16 bosons with Coulomb and harmonic forces in 3D

In the 3D continuum (ħ = 1), 16 bosons have H = Σ pᵢ²/2 + Σ (−1/rᵢⱼ + rᵢⱼ²/10), with 120 pairs. Bound the lowest energy E at zero total momentum.

Final and intermediate bounds are rounded outwards (lower ones down, upper ones up), with their coefficients rounded in the safe direction. Gaps come from the printed numbers.

1. Hall and Post's identity. At zero total momentum Σ pᵢ² = Σ (pᵢ − pⱼ)²/16, so H is 1/8 of a sum over pairs of h = −∇² − 8/r + 0.8r².

2. A Coulomb envelope. Positive powers of r are convex in 1/r, so they lie above their tangents, and −∇² − g/r ≥ −g²/(2ℓ + 2)² at angular momentum ℓ.
Touching at r = 0.2, h ≥ −∇² + 0.096 − 8.0128/r ≥ 0.096 − 8.0128²/4 ≥ −15.96.
So E ≥ 15(−15.96) = −239.4.

3. Local energies. If φu > 0 and Q = r(h − ε)(φu)/φ ≥ 0, then h ≥ ε at that angular momentum, by Barta's inequality. The polynomial u is the series solution of Q = 0, cut off and rounded down.
ε = −21, φ = exp(−4.2r − 0.22r²): Q = −ru″ − (2 − 8.4r − 0.88r²)u′ + (0.4 + 4.68r − 3.696r² + 0.6064r³)u.
Then u = 1 + 0.2r gives Q ≥ 6.44r − 2.59r² − 0.133r³ + 0.121r⁴ ≥ r(r − 3.1)²(0.617 + 0.121r), term by term.
ε = −17.0, φ = exp(−4.2r − 0.22r²): Q = −ru″ − (2 − 8.4r − 0.88r²)u′ + (0.4 + 0.68r − 3.696r² + 0.6064r³)u.
Then u = 1 + 0.2r + 0.40r² gives Q ≥ 0.04r + 3.49r² + 0.843r³ − 1.36r⁴ + 0.242r⁵ ≥ r²(r − 3.41)²(0.2904 + 0.242r), term by term.
ε = −16.05, φ = exp(−4.2r − 0.22r²): Q = −ru″ − (2 − 8.4r − 0.88r²)u′ + (0.4 − 0.27r − 3.696r² + 0.6064r³)u.
Then u = 1 + 0.2r + 0.248r² + 0.0576r³ gives Q ≥ 0.002r + 0.0004r² + 1.711r³ − 0.6589r⁴ − 0.06251r⁵ + 0.03492r⁶ ≥ r³(r − 3.2)²(0.160 + 0.03492r), term by term.
ε = −15.879, φ = exp(−4.2r − 0.22r²): Q = −ru″ − (2 − 8.4r − 0.88r²)u′ + (0.4 − 0.441r − 3.696r² + 0.6064r³)u.
Then u = 1 + 0.2r + 0.219r² + 0.0132r³ + 0.0246r⁴ gives Q ≥ 0.005r + 0.0002r² + 0.001981r³ + 0.1772r⁴ + 0.1597r⁵ − 0.08292r⁶ + 0.01491r⁷ ≥ 0, as 0.08292² ≤ 4·0.1597·0.01491.
The first polynomial gives E ≥ 15(−21) = −315, and the last E ≥ 15(−15.879) ≥ −238.2.

4. A trial state. With all 16 in exp(−r²/2), the relative motion has the oscillator energy 45/2, half of it kinetic, and Σ⟨1/rᵢⱼ⟩ = 120·√(2/π) ≥ 95.746 and Σ⟨rᵢⱼ²⟩ = 120·3 = 360.

5. The upper bound. Stretching that state by t gives ⟨H⟩ ≤ 45/(4t²) − 95.746/t + 36t². At t = 0.23, E ≤ −201.7.

Result: −238.2 ≤ E ≤ −201.7. Relative to the trial state's kinetic energy, (45/4)/0.23² ≈ 213, the gaps are 17.7% (Coulomb envelope), 53.2% (first polynomial) and 17.1% (last polynomial). The pair's numerical solution, which guided each ε, would give −237.8 (uncertified).

Second case. 16 bosons have H = Σ pᵢ²/2 + Σ (−1/rᵢⱼ + rᵢⱼ²/2), with 120 pairs.

1. Hall and Post's identity. At zero total momentum Σ pᵢ² = Σ (pᵢ − pⱼ)²/16, so H is 1/8 of a sum over pairs of h = −∇² − 8/r + 4r².

2. A Coulomb envelope.
Touching at r = 0.2, h ≥ −∇² + 0.48 − 8.064/r ≥ 0.48 − 8.064²/4 ≥ −15.78.
So E ≥ 15(−15.78) = −236.7.

3. Local energies.
ε = −19, φ = exp(−4.2r − 0.5r²): Q = −ru″ − (2 − 8.4r − 2r²)u′ + (0.4 + 4.36r − 8.4r² + 3r³)u.
Then u = 1 + 0.2r gives Q ≥ 6.12r − 7.13r² + 1.32r³ + 0.6r⁴ ≥ r(r − 1.4)²(3 + 0.6r), term by term.
ε = −15.7, φ = exp(−4.2r − 0.5r²): Q = −ru″ − (2 − 8.4r − 2r²)u′ + (0.4 + 1.06r − 8.4r² + 3r³)u.
Then u = 1 + 0.2r + 0.47r² gives Q ≥ 0.296r² + 3.69r³ − 3.35r⁴ + 1.41r⁵ ≥ 0, as 3.35² ≤ 4·3.69·1.41.
ε = −15.38, φ = exp(−4.5r − 0.5r²): Q = −ru″ − (2 − 9r − 2r²)u′ + (1 − 1.87r − 9r² + 3r³)u.
Then u = 1 + 0.5r + 0.521r² + 0.0803r³ gives Q ≥ 0.004r + 0.0004r² + 1.858r³ − 2.858r⁴ + 0.8403r⁵ + 0.2409r⁶ ≥ r³(r − 1.15)²(1.394 + 0.2409r), term by term.
The first polynomial gives E ≥ 15(−19) = −285, and the last E ≥ 15(−15.38) = −230.7.

4. A trial state. As in the last case.

5. The upper bound. Stretching that state by t gives ⟨H⟩ ≤ 45/(4t²) − 95.746/t + 180t². At t = 0.225, E ≤ −194.2.

Result: −230.7 ≤ E ≤ −194.2. Relative to the trial state's kinetic energy, (45/4)/0.225² ≈ 222, the gaps are 19.1% (Coulomb envelope), 40.9% (first polynomial) and 16.4% (last polynomial). The pair's numerical solution would give −229.5 (uncertified).